Two electrons in a prolate quantum dot

Two electrons in a trap with frequencies 1.2, 1.2 and 1 have the relative Hamiltonian H = p² + ¼[1.44(x² + y²) + z²] + λ/r on ℝ³, in oscillator units, with λ = 6. E₁ ≤ E₂ ≤ … are its singlet levels that are odd in z, with angular momentum 1 about that axis.

Bounds, including ρ, are rounded outwards (lower ones down, upper ones up). Gaps come from the printed numbers.

At λ = 0, the levels (i + ½) + 1.2(j + 1), with i odd and j = 1, 3, …, begin with 3.9 at (1, 1), 5.9 at (3, 1), 6.3 at (1, 3), 7.9 at (5, 1), 8.3 at (3, 3), 8.7 at (1, 5) and 9.9 at (7, 1). The tangent 6/r ≥ 9/2.89 − 3r²/2.89³ takes 0.4972 off each squared trap frequency, leaving modes 0.7091 and 0.9710. So E₁ ≥ 6.119 from 3.1142 + 1.5 × 0.7091 + 2 × 0.9710 and E₂ ≥ 7.538 from 3.1142 + 3.5 × 0.7091 + 2 × 0.9710.

Trial functions are rᵏ Y(l, m = 1) exp(−0.275r²), with θ the angle from the z axis and |l| ≤ k ≤ D. H sends rᵏ to [l(l + 1) − k(k + 1)]rᵏ⁻² + λrᵏ⁻¹ + (1.1k + 1.65)rᵏ + (0.0575 − 0.11 cos²θ)rᵏ⁺², and between l = 2, 4 and 6, cos²θ has diagonal 3/7, 37/77, 27/55 and couplings √(8/147) and √(280/4719).

Levels rise with λ, and if Eₙ₊₁ ≥ ρ, a state with mean η < ρ and variance σ² proves Eₙ ≥ η − σ²/(ρ − η). So start from E₇ ≥ 9.9, and raise λ while the Ritz value of E₆ (D = 28) stays under that.
λ | Ritz values just below η | η − σ²/(ρ − η) | from here on
3.3 | 7.06, 7.55, 8.93, 9.35 | 9.8431 − (1.9×10⁻²⁵)/(9.9 − 9.8431) | E₆ ≥ 9.843
4.7 | 5.85, 7.52, 8.06, 9.35 | 9.7797 − (1.9×10⁻²⁴)/(9.843 − 9.7797) | E₅ ≥ 9.779
6 | 6.35, 7.94, 8.53 | 9.7262 − (1.7×10⁻²³)/(9.779 − 9.7262) | E₄ ≥ 9.726

At λ = 6, take ρ = 9.726. On the lowest three Ritz vectors, each negative eigenvalue μ of H − ρ against (H − ρ)² gives one of Lehmann's lower bounds ρ + 1/μ, from E₃ down. E₁'s gap is relative to its Coulomb shift 2.45.
D | functions | E₃ | E₂ | E₁ | σ² for E₁ | gap | time
4 | 4 | [8.35, 8.59] | [7.85, 8.12] | [6.3490, 6.3543] | 0.015 | 0.22% | 7 ms
6 | 9 | [8.5258, 8.5309] | [7.938, 7.950] | [6.350090, 6.350159] | 0.00023 | 0.0028% | 9 ms
8 | 16 | [8.529704, 8.529772] | [7.94421, 7.94446] | [6.35011704, 6.35011765] | 2.0×10⁻⁶ | 2.5×10⁻⁵% | 10 ms
12 | 36 | [8.529759991, 8.529759997] | [7.944379064, 7.944379088] | [6.350117374, 6.350117375] | 7.3×10⁻¹¹ | 4.1×10⁻⁸% | 20 ms
For E₁ alone, ρ = 7.538 would have served too. E₁'s trial state has weights 0.9795, 0.0203, 0.0002 in l = 2, 4, 6, and under 0.0001 in each other l.